Choosing moments to bound the energy of the dication of hexadecaoctaene in the Hubbard model

The neutral parent is C₁₆H₁₈, with the SMILES C=CC=CC=CC=CC=CC=CC=CC=C. Its 16 carbons, numbered in that order, have one π orbital each, and the 15 bonds are 1–2–…–16. The Hamiltonian is H = −t Σ hᵢⱼ + U Σ nᵢ↑nᵢ↓, where hᵢⱼ = Σσ (c†ᵢσ cⱼσ + h.c.) hops along a bond. Here t = 1 and U = 2, so energies are in units of t.

E₀ is the lowest energy of this finite lattice model with 14 π electrons. Which of nine families of constraints raise a lower bound on it most?

Bounds are rounded outwards (lower ones down, upper ones up), and in the table of candidates, shares between 1.5% and 2% are rounded down. Unless stated otherwise, gaps and percentages come from the printed numbers.

The Hückel levels are ±1.9659, ±1.8649, ±1.7004, ±1.4780, ±1.2053, ±0.8915, ±0.5473 and ±0.1845, so 14 free electrons close a shell below a gap of 0.3628, at a total of −19.31. With the interaction, the best determinant found, which breaks spin symmetry with |n↑ − n↓| up to 0.39, gives E₀ ≤ −13.17888, and a matrix-product state of bond dimension 200 gives E₀ ≤ −14.24094. Their difference, 1.06206, serves as the correlation energy.

A ground state makes the matrix ⟨A†B⟩ positive semidefinite for A, B in any list of operators, and has ⟨A†(Σnᵢ − 14)⟩ = 0, so the least ⟨H⟩ under these conditions is a lower bound. The first list has 1, cᵢσ, nᵢ, nᵢ↑nᵢ↓, cᵢ↑cᵢ↓, the spins Sᵢ and their adjoints. Averaging over spin rotations and the twofold symmetry of H leaves 456 unknown moments, and the bound is −19.30683, which up to rounding is no better than dropping the interaction. No state has the optimal moments found. They make atom 2 empty, single and double with probabilities p₀ = 0.008, p₁ = 0.992 and p₂ = 0.000, for which Cauchy–Schwarz limits √(⟨h₁₂⟩² + ⟨h₂₃⟩²) to √(8p₁)(√p₀ + √p₂) = 0.25, yet they have √(1.619² + 1.094²) = 1.95.

At atom 2 the equations of motion are
  [c₂↑, H] = −c₁↑ − c₃↑ + 2n₂↓c₂↑,
  [n₂↓c₂↑, H] = 2n₂↓c₂↑ − (n₂↓c₁↑ − S⁻₂c₁↓ + c†₁↓c₂↑c₂↓) − (n₂↓c₃↑ − S⁻₂c₃↓ + c†₃↓c₂↑c₂↓).
They suggest some of these nine candidates, each taken together with adjoints, spin-rotated images and i ↔ j:
- Hubbard operators: nᵢ↓cᵢ↑ on the 16 atoms
- bond hops: c†ᵢσ cⱼσ′ on the 15 bonds
- spin-dressed electrons: Sᶻᵢcⱼ↑ + S⁻ᵢcⱼ↓ on the 15 bonds
- charge-dressed electrons: nᵢcⱼ↑ on the 15 bonds
- spin twists: Sᵢ×Sⱼ on the 15 bonds
- assisted hops: Σσ (nᵢ,−σ − ½)c†ᵢσ cⱼσ on the 15 bonds
- distant charge dressings: nᵢcₖ↑ on the 14 pairs i, k two bonds apart
- two-site density matrices: ρ ⪰ 0 on the 15 bonds
- three-site density matrices: ρ ⪰ 0 on the 14 connected triples

Each round tries every candidate left. The table gives the share of the remaining gap that it closes, and the best is kept. A row ends when its family is kept, and too large means over 3500 moments. Nothing tried in round 5 reaches 2%, so we stop there. Figures for sets whose bounds aren't printed use unrounded values.

candidate | round 1 | round 2 | round 3 | round 4 | round 5
Hubbard operators | 83%
bond hops | 81% | 9% | 3% | 6% | 1%
spin-dressed electrons | 0% | 52%
charge-dressed electrons | 37% | 18% | 12% | 13%
spin twists | 0% | 0% | <0.1% | 0% | 0%
assisted hops | 36% | 1% | 1% | 1% | <0.1%
distant charge dressings | 0% | 14% | 8% | 10% | too large
two-site density matrices | 36% | 3% | 1.9% | 0% | 0%
three-site density matrices | 76% | 39% | 26%

round | added | moments | largest block | seconds for the kept set | E₀ ≥ | gap/correlation energy
1 | Hubbard operators | 640 | 16 | 0.3 | −15.09423 | 80%
2 | spin-dressed electrons | 1270 | 31 | 1.9 | −14.65478 | 39%
3 | three-site density matrices | 1669 | 31 | 5.8 | −14.54656 | 29%
4 | charge-dressed electrons | 2586 | 46 | 20 | −14.50542 | 25%

The spin-dressed electrons work together with the Hubbard operators: they raise the bound by under 0.001 in round 1, but by 0.43945 in round 2. Once the Hubbard operators are in, the gain from bond hops falls from 4.081 to 0.077. Leaving one family out of the final set multiplies its gap by 2.0 (Hubbard operators), 1.68 (spin-dressed electrons), 1.38 (three-site density matrices) and 1.16 (charge-dressed electrons).

Here are some uncertified moments of the optima found, beside the symmetry-averaged trial state's. Spin correlations are left out where the energy needn't fix them yet.

moment | round 1 | round 2 | round 4 | trial state
⟨n₁⟩ | 0.878 | 0.878 | 0.872 | 0.866
⟨n₂⟩ | 0.892 | 0.918 | 0.926 | 0.935
⟨n₃⟩ | 0.860 | 0.844 | 0.840 | 0.826
⟨n₄⟩ | 0.880 | 0.889 | 0.887 | 0.909
⟨n₅⟩ | 0.869 | 0.853 | 0.854 | 0.830
⟨n₆⟩ | 0.875 | 0.881 | 0.880 | 0.897
⟨n₇⟩ | 0.872 | 0.864 | 0.867 | 0.856
⟨n₁↑n₁↓⟩ | 0.059 | 0.080 | 0.085 | 0.094
⟨n₂↑n₂↓⟩ | 0.123 | 0.135 | 0.144 | 0.149
⟨n₃↑n₃↓⟩ | 0.079 | 0.099 | 0.108 | 0.111
⟨n₄↑n₄↓⟩ | 0.099 | 0.120 | 0.127 | 0.145
⟨n₅↑n₅↓⟩ | 0.090 | 0.104 | 0.109 | 0.114
⟨n₆↑n₆↓⟩ | 0.094 | 0.114 | 0.119 | 0.138
⟨n₇↑n₇↓⟩ | 0.092 | 0.108 | 0.113 | 0.122
⟨h₁₂⟩ | 1.466 | 1.453 | 1.447 | 1.511
⟨h₂₃⟩ | 1.067 | 1.093 | 1.087 | 1.019
⟨h₃₄⟩ | 1.209 | 1.209 | 1.232 | 1.264
⟨h₄₅⟩ | 1.160 | 1.190 | 1.193 | 1.185
⟨h₅₆⟩ | 1.173 | 1.159 | 1.163 | 1.152
⟨h₆₇⟩ | 1.173 | 1.208 | 1.207 | 1.260
⟨h₇₈⟩ | 1.168 | 1.153 | 1.159 | 1.095
⟨S₁·S₂⟩ | – | −0.349 | −0.338 | −0.362
⟨S₂·S₃⟩ | – | −0.192 | −0.172 | −0.145
⟨S₃·S₄⟩ | – | −0.225 | −0.213 | −0.228
⟨S₄·S₅⟩ | – | −0.227 | −0.214 | −0.196
⟨S₅·S₆⟩ | – | −0.214 | −0.204 | −0.185
⟨S₆·S₇⟩ | – | −0.239 | −0.228 | −0.230

With the multipliers checked in interval arithmetic, the families kept give −14.50542 ≤ E₀ ≤ −14.24094. For other values of U, here is the bracket with the first list and Hubbard operators, and the share of it that one more family closes.

U | 1 | 4 | 8 | 16
E₀ ≤ | −16.503 | −11.094 | −8.066 | −6.058
E₀ ≥ | −16.813 | −12.882 | −10.709 | −9.123
bond hops | 4% | 8% | 2% | 1%
spin-dressed electrons | 50% | 51% | 52% | 54%
charge-dressed electrons | 20% | 18% | 27% | 43%
spin twists | 0% | 0% | 0% | 0%
assisted hops | <0.1% | 5% | 28% | 59%
distant charge dressings | 19% | 10% | 7% | 8%
two-site density matrices | 2% | 15% | 38% | 63%
three-site density matrices | 29% | 53% | 70% | 84%